Lehmann's bounds on two ¹A₁g levels of LiH₄⁵⁺ (centred square, R = 1 bohr)

Two electrons move in the continuum around fixed nuclei: H(1), H(2), H(3) and H(4) go round a square, at a distance R from Li at its centre, where R = 1. In atomic units Ĥ = h₁ + h₂ + 1/r₁₂, with h = −∇²/2 − 3/r_Li − 1/r_H(1) − 1/r_H(2) − 1/r_H(3) − 1/r_H(4). Energies omit the nuclear repulsion, 4·3/1 + 4·1/1.4142 + 2·1/2 ≈ 15.828. The point group is D4h, with Li at (0, 0, 0) and H(1) at (1.00, 0, 0) and the others placed by symmetry. In the sector ¹A₁g (totally symmetric), the levels are E₀ ≤ E₁ ≤ …, with each multiplet counted once. Enclose the lowest few together.

Energy bounds are rounded outwards (lower ones and ρ down, upper ones up), and certified gaps are rounded up. The height above E₀ and its percentage come from the printed bounds.

The states of h below −1.15 are counted by the eigenvalues above 1 of its Birman–Schwinger kernel. Expanding that in 1925 Sturmians, with a bound on the rest, shows that eigenvalue number 31 is at most 0.948, so there are only 30: 6×a₁g + 5×eu + 4×a₂u + 2×b₁g + 2×b₂g + 2×eg + b₂u + b₁u. Gaussian orbitals |i⟩ approximate those, and 2×eu + b₁g + b₂g + eg + 3×a₁g + 2×a₂u more allow for correlation. Bounds on their residuals prove h ≥ Σ eᵢ|i⟩⟨i| − 1.15(1 − P), where P projects on all 43. These are the main ones used below, with their radius about the centre of charge, their mean inverse distance from each kind of centre (which shows where they sit) and their e:

orbital | √⟨r²⟩ | ⟨1/r_Li⟩ | ⟨1/r_H(1)⟩ | e
1a₁g | 0.560 | 3.03 | 1.00 | −8.488
1eu | 1.14 | 1.10 | 0.98 | −4.615
2a₁g | 1.41 | 1.28 | 0.83 | −3.929
3a₁g | 1.9 | 0.66 | 0.60 | −2.437
4a₁g | 2.8 | 0.62 | 0.46 | −2.005
5a₁g | 3.5 | 0.38 | 0.36 | −1.410
6a₁g | 4.6 | 0.37 | 0.29 | −1.213

Without repulsion a configuration has its bare energy, the sum of its e. A state with an electron outside P is only known to lie above −8.488 − 1.15 = −9.638, a ceiling on every bound from these orbitals. Bazley's projection restores part of the repulsion: by Cauchy–Schwarz, 1/r₁₂ is at least the operator that is (Q r₁₂ Q)⁻¹ on a set Q of configurations and 0 elsewhere, so that replacement lowers every level.

Alone in Q, a configuration is lifted by 1/⟨r₁₂⟩, which is less than its true ⟨1/r₁₂⟩, while the others stay at their bare energies. The lowest few are:

sector | configuration | bare | ⟨r₁₂⟩ | bare + 1/⟨r₁₂⟩ | ⟨1/r₁₂⟩
¹A₁g | (1a₁g)² | −8.488 − 8.488 = −16.976 | 0.7107 | −15.57 | 1.91
¹A₁g | 1a₁g 2a₁g | −8.488 − 3.929 = −12.417 | 1.374 | −11.69 | 1.11
¹A₁g | 1a₁g 3a₁g | −8.488 − 2.437 = −10.925 | 1.813 | −10.37 | 0.659
¹A₁g | 1a₁g 4a₁g | −8.488 − 2.005 = −10.493 | 2.631 | −10.11 | 0.551
¹A₁g | 1a₁g 5a₁g | −8.488 − 1.410 = −9.898 | 3.363 | −9.60 | 0.384
¹A₁g | 1a₁g 6a₁g | −8.488 − 1.213 = −9.701 | 4.325 | −9.47 | 0.334
¹A₁g | (1eu)² | −4.615 − 4.615 = −9.230 | 1.441 | −8.54 | 0.996

That projection supplies a ρ ≤ Eₙ. Take the lowest n Ritz functions ψ of K correlated Gaussians, with upper bounds λ and residuals r = (Ĥ − λ)ψ. If their matrix of (Ĥ − x)(Ĥ − ρ) has k negative eigenvalues, then at least k levels lie between x and ρ, so Eₙ₋ₖ > x. That is Lehmann's bound. Even with half its kinetic energy, h is certified to stay above −13.7. So with T the electrons' kinetic energy and any s > 0, Ĥ + c ≥ (T + s)/2 for c = 27.4 + s/2. Dividing the product by Ĥ + c gives a weighted bound, in which (ρ + c)μ takes the place of ‖r‖² when x is near λ, for a certified μ ≥ 2⟨r|(T + s)⁻¹|r⟩. For comparison, "one by one" estimates the gap from applying that to single functions from the top down, each taking as its ρ the better of the result for the level above and Bazley's bound on it.

¹A₁g has 9·10/2 (a₁g⊗a₁g) + 7·8/2 (eu⊗eu) + 6·7/2 (a₂u⊗a₂u) + 3·4/2 (b₁g⊗b₁g) + 3·4/2 (b₂g⊗b₂g) + 3·4/2 (eg⊗eg) + 1·2/2 (b₂u⊗b₂u) + 1·2/2 (b₁u⊗b₁u) = 114 configurations. With Q made from the lowest orbitals:

orbitals | size of Q | E₀ ≥ | E₁ ≥ | E₂ ≥
1 | 1 | −15.569 | −12.417 | −10.925
3 | 2 | −15.552 | −12.417 | −10.925
4 | 4 | −15.479 | −11.602 | −10.925
5 | 5 | −15.475 | −11.600 | −10.925
7 | 7 | −15.474 | −11.599 | −10.925
12 | 13 | −15.468 | −11.597 | −10.493
17 | 24 | −15.451 | −11.561 | −10.367
30 | 57 | −15.441 | −11.548 | −10.348
37 | 79 | −15.437 | −11.545 | −10.330
43 | 114 | −15.315 | −11.443 | −10.325

Take n = 2, ρ = −10.325, s = 5 and c = 29.9. In brackets is each Ritz value's gap to its weighted lower bound, with both rounded outwards:

K | λ₀ | λ₁ | seconds
4 | −15.024 (2.313) | −11.173 (5.174) | 0.2
8 | −15.164 (0.343) | −11.323 (1.987) | 0.4
16 | −15.197 (0.084) | −11.372 (0.426) | 1.1
32 | −15.205 (0.011) | −11.381 (0.078) | 3.5
64 | −15.2062 (0.0012) | −11.3830 (0.0079) | 15
128 | −15.20634 (0.00011) | −11.38321 (0.00069) | 61

At K = 128, the certified gaps compare with the estimates from the matrix's diagonal alone:

level | ‖r‖²/(ρ − λ) | unweighted gap | μ(ρ + c)/(ρ − λ) | weighted gap | one by one
E₀ | 0.846/4.88134 ≈ 0.17 | 0.18 | 2.56×10⁻⁵·19.575/4.88134 ≈ 0.00010 | 0.00011 | 0.00012
E₁ | 0.655/1.05821 ≈ 0.62 | 0.62 | 3.70×10⁻⁵·19.575/1.05821 ≈ 0.00068 | 0.00069 | 0.00068

level | leading configurations (uncertified) | best enclosure | height above E₀
E₀ | (1a₁g)² 97% | [−15.20645, −15.20634] | —
E₁ | 1a₁g 2a₁g 93% | [−11.38390, −11.38321] | [3.82244, 3.82324] (±0.010%)